Temple and Schur bounds for Cr₃Ni as a cubane

Sites 1, 2, 3 are Cr³⁺ (s = 3/2); site 4 is Ni²⁺ (s = 1). H = Σ J Sᵢ·Sⱼ over 6 bonds (model values, cm⁻¹):
J = 21 on 1–3
J = 16 on 1–2, 2–3
J = 9 on 2–4
J = 8 on 1–4, 3–4
Bound E(S), the lowest energy of total spin S, and find the ground state's spin.

Bounds are rounded outwards (lower ones down, upper ones up), and the squared elements w and the terms of Schur's sum are rounded up. Errors and differences come from the printed numbers.

With S(…) summing spins, H is H₀ = 21 S₁·S₃ + 16 S(1,3)·S₂ + 8 S(1,2,3)·S₄ plus V = S₂·S₄. If S(1,3) and S(1,2,3) have spins a and b, H₀ has Kambe's levels ε = 2.5 a(a+1) + 4 b(b+1) + 4 S(S+1) − 116.75. Also S₂·S₄ ≥ −1×(3/2 + 1) = −2.5.

By Weyl, a sector's nth level is at least its nth ε − 2.5; ρ is this bound for n = 2. Its first Kambe state has ⟨H⟩ = η ≥ E, where each bond of V adds J × projection factors × the dot product of the groups it joins. V's squared elements w to other states follow from 6j symbols, and only nonzero ones are listed. Temple gives E ≥ η − Σw/(ρ − η) if η < ρ. The Schur complement gives E ≥ L if L < ρ and Σ w/(ε − 2.5 − L) ≤ η − L.

S = 1/2, 6 multiplets: (a, b) = (1, 1/2) at ε = −105.75, (0, 3/2) at −98.75, (2, 1/2) at −95.75, (1, 3/2) at −93.75, …
  η = −105.75 + 1×(5/3)×(−1) = −1289/12, between −107.416667 and −107.416666, and ρ = −101.25.
  To (1, 3/2) at −93.75: w < 0.55556
  Temple: E ≥ −107.416667 − 0.55556/6.166666 ≥ −107.5068.
  Schur: L = −107.4662 works, as 0.55556/11.2162 ≤ 0.049532 ≤ 0.049533.

S = 3/2, 9 multiplets: (a, b) = (1, 1/2) at ε = −93.75, (0, 3/2) at −86.75, (2, 1/2) at −83.75, (1, 3/2) at −81.75, …
  η = −93.75 + 1×(5/3)×(1/2) = −1115/12, between −92.91667 and −92.91666, and ρ = −89.25.
  To (1, 3/2) at −81.75: w < 1.389
  Temple: E ≥ −92.91667 − 1.389/3.66666 ≥ −93.2955.
  Schur: L = −93.0741 works, as 1.389/8.8241 ≤ 0.15741 ≤ 0.15743.

Diagonalization certifies −107.463431 ≤ E(1/2) ≤ −107.463430. Errors from that upper end, relative to η − E ≈ −107.416666 + 107.46343 = 0.046764, with Schur and Ritz keeping the lowest Kambe states exactly:
  Weyl: ≥ −108.25 (1682%)
  Temple: ≥ −107.5068 (93%)
  1 to 3 states: ≥ −107.4662 (5.9%), ≤ −107.416666 (100%)
  5 states: ≥ −107.463431 (<0.01%), ≤ −107.463430 (<0.01%)
Second-order perturbation theory, −107.416666 − 0.55556/12 ≈ −107.46296, is too high by 1.0% of η − E.

For other spins Weyl gives E(5/2) ≥ −69.25 from (0, 3/2), E(7/2) ≥ −16.25 from (1, 5/2), E(9/2) ≥ 57.75 from (2, 7/2), and no less for the rest. So S = 1/2 is lowest, by between −93.0741 + 107.46343 = 14.38933 and −92.91666 + 107.463431 = 14.546771 cm⁻¹.